Magnetization curves of an Ising model on the triangular lattice, with J₁, J₃ and J₄

The infinite triangular lattice consists of the integer points (x, y), with metric R² = x² + xy + y². Each site has a spin σ = ±1, and H = Σ J σᵢσⱼ, counting each pair once, with couplings labelled by symmetry class.

class | R² | example | pairs per site
1 | 1 | (0,0) to (1,0) | 3
3 | 4 | (0,0) to (2,0) | 3
4 | 7 | (0,0) to (2,1) | 6

Bound the least energy per site E₀ at each magnetization M from 0 to 1, for (J₁, J₃, J₄) = (10, 11, 4), (6, −3, 1), (6, −1, 1), (8, 2, −1) and (20, 2, −3).

With spatial averages M = ⟨σ⟩ and C = ⟨σᵢσⱼ⟩, the energy per site is E = 3J₁C₁ + 3J₃C₃ + 6J₄C₄. An inequality that holds in every state of a small cluster can be averaged over all the cluster's symmetry images. That makes it a linear constraint on these moments in any configuration, periodic or not. Below, a, b, c, … are the values on a cluster's sites, in order, and brackets give the classes of their pairs. Coexisting domains of two structures attain the chord between their points (M, E). Kanamori's method proves a chord to be E₀ by writing E minus the chord as a sum of nonnegative terms.

For (10, 11, 4), E = 30C₁ + 33C₃ + 24C₄. A search of periodic cells suggests these structures, with moments (M, C₁, C₃, C₄):
I: σ = +1 only where x − y ≡ 0 mod 3 (3-site √3×√3 cell); (−1/3, −1/3, −1/3, −1/3); E = −29
II: σ = −1 only where x − y ≡ 0 mod 3 (3-site √3×√3 cell); (1/3, −1/3, −1/3, −1/3); E = −29
III: σ = +1 everywhere; (1, 1, 1, 1); E = 87

On the equilateral triangle a (3,0), b (0,1), c (1,3) [all pairs in class 4], ⟨(a+b+c)²⟩ = 3 + 6C₄ ≥ 1, as the sum is odd, so L₁ = 1 + 3C₄ ≥ 0.
On the equilateral triangle a (0,0), b (2,0), c (0,2) [all pairs in class 3], (a+b+c)² ≥ 1 gives L₂ = 1 + 3C₃ ≥ 0.
On (0,0), (1,0), (0,1) [all pairs in class 1], (a+b+c)² ≥ 1 gives L₃ = 1 + 3C₁ ≥ 0.
Chord I–II is exact, as E + 29 = 8L₁ + 11L₂ + 10L₃ ≥ 0.
On (0,0), (2,1) [in class 4], L₄ = ⟨(1−a)(1−b)⟩ = 1 − 2M + C₄ ≥ 0.
On (0,0), (2,0) [in class 3], L₅ = ⟨(1−a)(1−b)⟩ = 1 − 2M + C₃ ≥ 0.
On (0,0), (1,0) [in class 1], L₆ = ⟨(1−a)(1−b)⟩ = 1 − 2M + C₁ ≥ 0.
Chord II–III is exact, as E − (174M − 87) = 24L₄ + 33L₅ + 30L₆ ≥ 0.

So in a field, with energy E − hM, M = 1/3 for 0 < h < 174 and M = 1 for h > 174. A linear program at fixed M also bounds E₀, starting from the range that the one-site moment leaves each term alone (Fréchet's inequalities). At the M of II these already give E₀ ≥ −29, which it attains. The L add nothing there.

For (6, −3, 1), E = 18C₁ − 9C₃ + 6C₄. The candidates are:
IV: σ = −1 only where y ≡ 0 mod 2 (2-site cell); (0, −1/3, 1, −1/3); E = −17
V: σ = −1 only at (0,0), with periods (2,0), (0,2) (4-site 2×2 cell); (1/2, 0, 1, 0); E = −9
III: M = 1, E = 15

On a (1,−1), b (1,0), c (3,0), d (0,1), e (0,2) [ab, bd, de in class 1; ad, be in a further class 2, with R² = 3; bc in 3; ac, ae, cd, ce in 4], ⟨(a−b+2c+d+e−1)²⟩ = 9 − 8M − 2C₁ − 4C₃ + 14C₄ ≥ 1, so L₇ = 4 − 4M − C₁ − 2C₃ + 7C₄ ≥ 0.
On a (−1,0), b (0,0), c (1,0), d (0,1), e (1,1) [ab, bc, bd, cd, ce, de in 1; ad, be in 2; ac in 3; ae in 4], ⟨(b+2c+d+e−a−1)²⟩ = 9 − 8M + 14C₁ − 4C₃ − 2C₄ ≥ 1, so L₈ = 4 − 4M + 7C₁ − 2C₃ − C₄ ≥ 0.
Chord IV–V is exact, as E − (16M − 17) = (5/4)L₇ + (11/4)L₈ + (1 − C₃) ≥ 0.
Chord V–III is exact, as E − (48M − 33) = 6L₄ + 18L₆ + 9(1 − C₃) ≥ 0.
So M = 0 for 0 < h < 16, M = 1/2 for 16 < h < 48 and M = 1 for h > 48.

For (6, −1, 1), E = 18C₁ − 3C₃ + 6C₄. The candidates are:
IV: M = 0, E = −11
II: M = 1/3, E = −7
V: M = 1/2, E = −3
III: M = 1, E = 21

On a (0,0), b (1,0), c (2,0), d (−1,1), e (0,1), f (0,2) [ab, ad, ae, bc, be, de, ef in 1; bd, bf, ce, df in 2; ac, af, cf in 3; cd in 4], ⟨(a+b+c+d+e−f−1)²⟩ = 7 − 8M + 10C₁ − 2C₃ + 2C₄ ≥ 1, so L₉ = 3 − 4M + 5C₁ − C₃ + C₄ ≥ 0.
Chord IV–II is exact, as E − (12M − 11) = L₁ + L₃ + 3L₉ ≥ 0.
Chord II–V is exact, as E − (24M − 15) = 3L₄ + 3L₆ + 3L₉ ≥ 0.
Chord V–III is exact, as E − (48M − 27) = 6L₄ + 18L₆ + 3(1 − C₃) ≥ 0.
So M = 0 for 0 < h < 12, M = 1/3 for 12 < h < 24, M = 1/2 for 24 < h < 48 and M = 1 for h > 48. At M = 0 the linear program's bound, with Fréchet's inequalities always kept, drops from −11 to −59/5 without L₃. No other single L matters there.

For (8, 2, −1), E = 24C₁ + 6C₃ − 6C₄. The candidates are:
VI: σ = −1 only where x − y ≡ 0, 1 mod 4 (4-site cell); (0, −1/3, −1/3, 1/3); E = −12
II: M = 1/3, E = −8
VII: σ = −1 only where x − y ≡ 0 mod 5 (5-site cell); (3/5, 1/5, 1/5, 7/15); E = 16/5
VIII: σ = −1 only where 2x − y ≡ 0 mod 7 (7-site √7×√7 cell); (5/7, 3/7, 3/7, 5/7); E = 60/7
III: M = 1, E = 24

On a (2,−1), b (0,0), c (1,0), d (2,0), e (0,1), f (1,2) [ac, ad, bc, be, cd, ce in 1; ab, de, df, ef in 2; ae, bd, cf in 3; af, bf in 4], ⟨(a+b+c+d+e−f−1)²⟩ = 7 − 8M + 12C₁ + 2C₃ − 4C₄ ≥ 1, so L₁₀ = 3 − 4M + 6C₁ + C₃ − 2C₄ ≥ 0.
Chord VI–II is exact, as E − (12M − 12) = L₂ + 2L₃ + 3L₁₀ ≥ 0.
On a (0,0), b (1,0), c (2,0), d (0,1), e (1,1), f (2,1), g (0,2), k (1,2), add these lines, whose means follow the arrows:
  −3(b + c + d + f + g + k) − 6e → −24M
  3(ef + ek + fk) + ab + ad + bc + bd + be + ce + de + dg + eg → 18C₁
  ac + ag + cg → 3C₃
  −3(af + ak) → −6C₄
  bg + cd − 2ae → 0, in class 2
Over 2⁸ states the least sum is −13, so L₁₁ = 13 − 24M + 18C₁ + 3C₃ − 6C₄ ≥ 0.
Chord II–VII is exact, as E − (42M − 22) = 3L₅ + 6L₆ + L₁₁ ≥ 0.
On the sites of L₁₁, add:
  6a − 4(b + c + d + g) − 10(e + f + k) → −40M
  7(ef + ek + fk) + bc + bd + be + ce + cf + de + dg + eg + gk → 30C₁
  bk + cg + df → 3C₃
  −6(af + ak) → −12C₄
  bf + bg + cd + ck + dk + fg − 6ae → 0, in class 2
Over 2⁸ states the least sum is −23, so L₁₂ = 23 − 40M + 30C₁ + 3C₃ − 12C₄ ≥ 0.
Chord VII–VIII is exact, as E − (47M − 25) = (9/2)L₅ + 9L₆ + (1/2)L₁₂ ≥ 0.
On (0,0), (2,1), (1,2) [bc in 1; ab, ac in 4], (b+c−a)² ≥ 1 gives L₁₃ = 1 + C₁ − 2C₄ ≥ 0.
Chord VIII–III is exact, as E − (54M − 30) = 6L₅ + 21L₆ + 3L₁₃ ≥ 0.
So M = 0 for 0 < h < 12, M = 1/3 for 12 < h < 42, M = 3/5 for 42 < h < 47, M = 5/7 for 47 < h < 54 and M = 1 for h > 54. At M = 0 the linear program's bound drops from −12 to −14 without L₂ and −40/3 without L₃. No other single L matters there.

For (20, 2, −3), E = 60C₁ + 6C₃ − 18C₄. The candidates are:
VI: M = 0, E = −28
IX: σ = −1 only at (0,0), (3,0), (1,1), (0,2), (2,2), (2,3), with periods (4,0), (0,4) (16-site 4×4 cell); (1/4, −1/4, 0, 1/4); E = −39/2
II: M = 1/3, E = −16
X: σ = −1 only where x − y ≡ 0 mod 4 (4-site cell); (1/2, 0, 1/3, 1/3); E = −4
VII: M = 3/5, E = 24/5
VIII: M = 5/7, E = 108/7
III: M = 1, E = 48

On the sites of L₁₁, add:
  −(b + c + d + f + g + k) − 2e → −8M
  4(bd + fk) + 3(ab + ad) + 2(be + ce + de + ef + eg + ek) + bc + cf + dg + gk → 30C₁
  cg − 2(bk + df) → −3C₃
  −3(af + ak) → −6C₄
  bg + cd + ck + fg − 2(bf + dk) → 0, in class 2
Over 2⁸ states the least sum is −11, so L₁₄ = 11 − 8M + 30C₁ − 3C₃ − 6C₄ ≥ 0.
Chord VI–IX is exact, as E − (34M − 28) = (15/2)L₁₀ + (1/2)L₁₄ ≥ 0.
On the rhombus a (0,0), b (1,0), c (0,1), d (1,1) [ab, ac, bc, bd, cd in 1; ad in 2], ⟨(a+b+c+d−1)²⟩ = 5 − 8M + 10C₁ + 2C₂ ≥ 1, so 2 − 4M + 5C₁ + C₂ ≥ 0. On a (−1,−1), b (0,0), c (1,0), d (0,1) [bc, bd, cd in 1; ab in 2; ac, ad in 4], ⟨(b+c+d−a−1)²⟩ = 5 − 4M + 6C₁ − 4C₄ − 2C₂ ≥ 1, so 2 − 2M + 3C₁ − 2C₄ − C₂ ≥ 0. Adding these two cancels C₂ and leaves 4 − 6M + 8C₁ − 2C₄ ≥ 0, or L₁₅ = 2 − 3M + 4C₁ − C₄ ≥ 0.
Chord IX–II is exact, as E − (42M − 30) = 6L₁₀ + 6L₁₅ ≥ 0.
On a (0,0), b (1,0), c (2,0), d (0,1), e (1,1), f (2,1), g (1,2), add:
  −2(b + c + d + f + g) − 4e → −14M
  2(ef + eg + fg) + ab + ad + bc + bd + be + ce + de → 13C₁
  ac → C₃
  −2(af + ag) → −4C₄
  cd − ae → 0, in class 2
Over 2⁷ states the least sum is −8, so L₁₆ = 8 − 14M + 13C₁ + C₃ − 4C₄ ≥ 0.
Chord II–X is exact, as E − (72M − 40) = 3L₆ + L₁₁ + 3L₁₆ ≥ 0.
Chord X–VII is exact, as E − (88M − 48) = 12L₆ + L₁₁ + L₁₂ ≥ 0.
Chord VII–VIII is exact, as E − (93M − 51) = (3/2)L₅ + 15L₆ + (3/2)L₁₂ ≥ 0.
Chord VIII–III is exact, as E − (114M − 66) = 6L₅ + 51L₆ + 9L₁₃ ≥ 0.
So M = 0 for 0 < h < 34, M = 1/4 for 34 < h < 42, M = 1/3 for 42 < h < 72, M = 1/2 for 72 < h < 88, M = 3/5 for 88 < h < 93, M = 5/7 for 93 < h < 114 and M = 1 for h > 114.

The searches whose results were kept took 0.8 s.